Anticommutators of three-fermion operators for the Hubbard model on a graph of six sites and six bonds

The number of electrons is free. H is the hopping below for each spin, plus U(n↑ − ½)(n↓ − ½) on each site. Enclose the lowest eigenvalue E₀ for
  (a) the hopping (−4c₁†c₂ − 4c₂†c₃ − 2c₃†c₄ − 4c₃†c₅ − 4c₄†c₅ − 3c₅†c₆ + h.c.), with U = 16
  (b) the hopping (−3c₁†c₂ − 3c₂†c₃ − 3c₃†c₄ − c₃†c₅ − 2c₄†c₅ − c₅†c₆ + h.c.), with U = 8
  (c) the hopping (−3c₁†c₂ − 3c₂†c₃ − 2c₃†c₄ − 3c₃†c₅ − 2c₄†c₅ − 3c₅†c₆ + h.c.), with U = 16, 16, 16, 16, 16, 8 site by site
  (d) the hopping (−2c₁†c₂ − 2c₂†c₃ − 2c₃†c₄ − 4c₃†c₅ − 3c₄†c₅ − 4c₅†c₆ + h.c.), with U = 8

Bounds are rounded outwards (lower ones down, upper ones up). Percentages come from the rounded numbers as printed.

(a) For the annihilator χ of one site and spin, let ζ = 2n − 1 for the opposite spin there. Let η be (U/8)ζχ plus each neighbour's annihilator times a share of that bond's hopping. Then η†η + ηη† is the number r², the sum of the squared coefficients. With A = rχ + η and B = rχ − η, A†A + BB† = 2r(r + K), where K is the site's shares of the bonds plus half its interaction. So K ≥ −r. Take
  at c₁, η = 2ζc₁ − (3/2)c₂, r² = 4 + 9/4 = 25/4
  at c₂, η = 2ζc₂ − (5/2)c₁ − 2c₃, r² = 4 + 25/4 + 4 = 57/4
  at c₃, η = 2ζc₃ − 2c₂ − c₄ − 2c₅, r² = 4 + 4 + 1 + 4 = 13
  at c₄, η = 2ζc₄ − c₃ − (3/2)c₅, r² = 4 + 1 + 9/4 = 29/4
  at c₅, η = 2ζc₅ − 2c₃ − (5/2)c₄ − 2c₆, r² = 4 + 4 + 25/4 + 4 = 73/4
  at c₆, η = 2ζc₆ − c₅, r² = 4 + 1 = 5
Each bond's two shares add up to its hopping, so H is the sum of the K over sites and spins, and E₀ ≥ −2(5/2 + √57/2 + √13 + √29/2 + √73/2 + √5) = −5 − 2√5 − 2√13 − √29 − √57 − √73 ≥ −38.1623.

For an upper bound, use a product of dimers, between which hopping has mean 0. A dimer with hopping t and repulsions U and U′ has the ground-state energy −√(4t² + (U + U′)²/16), and a lone electron has −U/4. Take the dimers 1–2 and 3–5, and one electron on each remaining site. Then E₀ ≤ −√(64 + 64) − √(64 + 64) − 4 − 4 = −8 − 16√2 ≤ −30.6274.

Hence −38.1623 ≤ E₀ ≤ −30.6274, a gap of 114% of the trial energy's depth below the level of separate atoms (at −24). Numerically (uncertified) E₀ ≈ −34.5840, so the upper bound has 53% of the slack.

(b) Take
  at c₁, η = ζc₁ − c₂, r² = 1 + 1 = 2
  at c₂, η = ζc₂ − 2c₁ − (3/2)c₃, r² = 1 + 4 + 9/4 = 29/4
  at c₃, η = ζc₃ − (3/2)c₂ − (3/2)c₄ − (1/2)c₅, r² = 1 + 9/4 + 9/4 + 1/4 = 23/4
  at c₄, η = ζc₄ − (3/2)c₃ − c₅, r² = 1 + 9/4 + 1 = 17/4
  at c₅, η = ζc₅ − (1/2)c₃ − c₄ − (1/2)c₆, r² = 1 + 1/4 + 1 + 1/4 = 5/2
  at c₆, η = ζc₆ − (1/2)c₅, r² = 1 + 1/4 = 5/4
So E₀ ≥ −2(√2 + √29/2 + √23/2 + √17/2 + √10/2 + √5/2) = −2√2 − √5 − √10 − √17 − √23 − √29 ≥ −22.5309.

Take the dimers 1–2, 3–4 and 5–6. Then E₀ ≤ −√(36 + 16) − √(36 + 16) − √(4 + 16) = −2√5 − 4√13 ≤ −18.8943.

Hence −22.5309 ≤ E₀ ≤ −18.8943, a gap of 53% of the trial energy's depth below the level of separate atoms (at −12). Numerically E₀ ≈ −20.6802, so the lower bound has 51% of the slack.

(c) Take
  at c₁, η = 2ζc₁ − (3/2)c₂, r² = 4 + 9/4 = 25/4
  at c₂, η = 2ζc₂ − (3/2)c₁ − (3/2)c₃, r² = 4 + 9/4 + 9/4 = 17/2
  at c₃, η = 2ζc₃ − (3/2)c₂ − c₄ − (3/2)c₅, r² = 4 + 9/4 + 1 + 9/4 = 19/2
  at c₄, η = 2ζc₄ − c₃ − c₅, r² = 4 + 1 + 1 = 6
  at c₅, η = 2ζc₅ − (3/2)c₃ − c₄ − 2c₆, r² = 4 + 9/4 + 1 + 4 = 45/4
  at c₆, η = ζc₆ − c₅, r² = 1 + 1 = 2
So E₀ ≥ −2(5/2 + √34/2 + √38/2 + √6 + 3√5/2 + √2) = −5 − 2√2 − 3√5 − 2√6 − √34 − √38 ≥ −31.4310.

Take the dimers 1–2, 3–4 and 5–6. Then E₀ ≤ −√(36 + 64) − √(16 + 64) − √(36 + 36) = −10 − 6√2 − 4√5 ≤ −27.4295.

Hence −31.4310 ≤ E₀ ≤ −27.4295, a gap of 74% of the trial energy's depth below the level of separate atoms (at −22). Numerically E₀ ≈ −29.1813, so the lower bound has 56% of the slack.

(d) Take
  at c₁, η = ζc₁ − c₂, r² = 1 + 1 = 2
  at c₂, η = ζc₂ − c₁ − c₃, r² = 1 + 1 + 1 = 3
  at c₃, η = ζc₃ − c₂ − c₄ − (3/2)c₅, r² = 1 + 1 + 1 + 9/4 = 21/4
  at c₄, η = ζc₄ − c₃ − (1/2)c₅, r² = 1 + 1 + 1/4 = 9/4
  at c₅, η = ζc₅ − (5/2)c₃ − (5/2)c₄ − 3c₆, r² = 1 + 25/4 + 25/4 + 9 = 45/2
  at c₆, η = ζc₆ − c₅, r² = 1 + 1 = 2
So E₀ ≥ −2(√2 + √3 + √21/2 + 3/2 + 3√10/2 + √2) = −3 − 4√2 − 2√3 − 3√10 − √21 ≥ −26.1904.

Take the dimers 1–2, 3–4 and 5–6. Then E₀ ≤ −√(16 + 16) − √(16 + 16) − √(64 + 16) = −8√2 − 4√5 ≤ −20.2579.

Hence −26.1904 ≤ E₀ ≤ −20.2579, a gap of 72% of the trial energy's depth below the level of separate atoms (at −12). Numerically E₀ ≈ −23.3946, so the upper bound has 53% of the slack.